17 strictly correlated electrons in a super-Gaussian dot

In the continuous plane, 17 electrons have a density ρ ∝ exp(−r³). Pairs at distance d repel with w = 1/d − 1/√(d² + 4). V is the least mean repulsion of any plan, a joint distribution of the 17 positions with density ρ.

Bounds on V are rounded outwards (lower ones down, upper ones up), and percentages come from the printed numbers unless stated otherwise.

A first bound uses only ∫r²ρ ≈ 17·0.6595 ≈ 11.21. As Σ_{i<j} d² = 17Σ|r_i|² − |Σr_i|², the mean d² of the 136 pairs is at most (1/8)·11.21 ≈ 1.401, and since w is falling and convex in d², V is at least 136 times w at that d²: V ≥ 56.3.

Upper bounds. The mean number N(r) within r is 1, 2, … at r = 0.231, 0.328, 0.404, 0.470, 0.531, 0.587, 0.642, 0.695, 0.749, 0.804, 0.860, 0.921, 0.987, 1.06, 1.16, 1.29. Cut ρ into 1700 thin annuli of equal weight, deal them into 100 equally likely configurations, optimize each one's angles and rotate it at random. Placing electrons at N(r) = t, 1 + t, 2 + t, … for 0 < t < 1 gives V ≤ 95.546, the zigzag t, 2 − t, 2 + t, 4 − t, 4 + t, … gives 95.316, and annealing the deal gives 95.205 (12 s).

Lower bounds. Suppose w ≥ g = u(r) + u(r′) + Σ_{l≤L} K_l(r, r′) cos lθ at all radii and mutual angles θ, where each kernel K_l is positive semidefinite. Summed over all pairs and self-pairs, its term is a sum of squared multipole moments, which average at least those of ρ (zero for l > 0). So V ≥ 16∫ρu + ½∬ρρK₀ − ½Σ∫ρK_l(r, r). A semidefinite program finds g in 20 radial splines, and interval arithmetic checks it everywhere, lowering it slightly where needed. Gaps to the best plan are relative to its repulsion:
L | unknowns | V ≥ | gap | time | g at r = r′ = 0.72
0 | 210 | 48.948 | 49% | 6 s | 0.289
1 | 420 | 74.713 | 22% | 11 s | 0.534 + 0.384 cos θ
2 | 630 | 86.099 | 9.6% | 10 s | 0.699 + 0.627 cos θ + 0.217 cos 2θ
3 | 840 | 91.258 | 4.1% | 11 s | 0.813 + 0.800 cos θ + 0.354 cos 2θ + 0.125 cos 3θ
4 | 1050 | 93.571 | 1.7% | 13 s | 0.894 + 0.930 cos θ + 0.462 cos 2θ + 0.210 cos 3θ + 0.072 cos 4θ
6 | 1470 | 94.966 | 0.25% | 20 s | 0.985 + 1.078 cos θ + 0.584 cos 2θ + 0.309 cos 3θ + 0.153 cos 4θ + 0.066 cos 5θ + 0.020 cos 6θ
8 | 1890 | 95.071 | 0.14% | 32 s | 1.008 + 1.117 cos θ + 0.617 cos 2θ + 0.338 cos 3θ + 0.176 cos 4θ + 0.084 cos 5θ + 0.034 cos 6θ + 0.010 cos 7θ + 0.001 cos 8θ
12 | 2730 | 95.074 | 0.14% | 56 s | 1.008 + 1.116 cos θ + 0.616 cos 2θ + 0.338 cos 3θ + 0.176 cos 4θ + 0.084 cos 5θ + 0.034 cos 6θ + 0.010 cos 7θ + 0.002 cos 8θ
Terms of g under 0.0005 in size are left out.

So 95.074 ≤ V ≤ 95.205. What follows is uncertified. In the best plan, multipole fluctuations account for 4% of the unrounded gap (l = 0), 7% (l = 1), 5% (l = 2), 9% (l = 3), 3% (l = 4) and 5% (l = 6). The rest is any other l, w − g on the plan's pairs, and discretization.

The bound's derivative approximates the Kantorovich potential v = δV/δρ; a trap −v would balance the repulsion. The last three columns are averages over the best plan, for an electron at r and for the count within r:
r | N(r) | ρ | v − v(1.5) | outward force | distance to nearest neighbour | count's variance
0.1 | 0.19 | 6.0 | 13.9 | 2.4 | 0.40 | 0.2
0.18 | 0.61 | 6.0 | 13.6 | 4.3 | 0.43 | 0.2
0.36 | 2.40 | 5.7 | 12.5 | 8.3 | 0.45 | 0.4
0.48 | 4.15 | 5.4 | 11.3 | 11 | 0.43 | 0.5
0.58 | 5.87 | 4.9 | 10.2 | 12 | 0.44 | 0.5
0.68 | 7.71 | 4.4 | 8.87 | 14 | 0.45 | 0.4
0.77 | 9.39 | 3.8 | 7.62 | 14 | 0.47 | 0.5
0.87 | 11.16 | 3.1 | 6.21 | 14 | 0.50 | 0.5
0.98 | 12.90 | 2.3 | 4.75 | 13 | 0.54 | 0.1
1.1 | 14.42 | 1.6 | 3.33 | 11 | 0.57 | 0.9
1.4 | 16.47 | 0.39 | 0.655 | 7.1 | 0.74 | 0.2
1.5 | 16.73 | 0.21 | 0 | 6.1 | 0.80 | 0.2

How closely the rounded series for g follow w at r = r′ = 0.72:
θ | w | L = 1 | L = 2 | L = 4 | L = 12
15° | 4.823 | 0.905 | 1.493 | 2.377 | 2.965
30° | 2.192 | 0.867 | 1.350 | 1.894 | 2.078
45° | 1.333 | 0.806 | 1.142 | 1.331 | 1.332
60° | 0.918 | 0.726 | 0.904 | 0.882 | 0.912
75° | 0.683 | 0.633 | 0.673 | 0.622 | 0.683
90° | 0.537 | 0.534 | 0.482 | 0.504 | 0.536
105° | 0.441 | 0.435 | 0.349 | 0.438 | 0.440
120° | 0.378 | 0.342 | 0.277 | 0.372 | 0.378
150° | 0.308 | 0.201 | 0.265 | 0.284 | 0.308
180° | 0.289 | 0.150 | 0.289 | 0.288 | 0.288

Each program's dual is a relaxed pair distribution. In any plan 17 + 2⟨Σ_{i<j} cos lθ⟩ is a mean square, but these distributions need to keep it nonnegative only for l ≤ L:
l | L = 1 | L = 2 | L = 4 | L = 12 | plan
1 | 0.1 | 0.2 | 0.1 | 0.04 | 0.1
2 | −247 | 0.7 | 1.3 | 1.5 | 1.6
3 | 63 | −234 | 0.4 | 2.1 | 1.3
4 | 266 | 78 | 6 | 0.7 | 1.1
5 | −56 | 39 | −185 | 8 | 4
6 | −207 | 229 | 98 | 15 | 18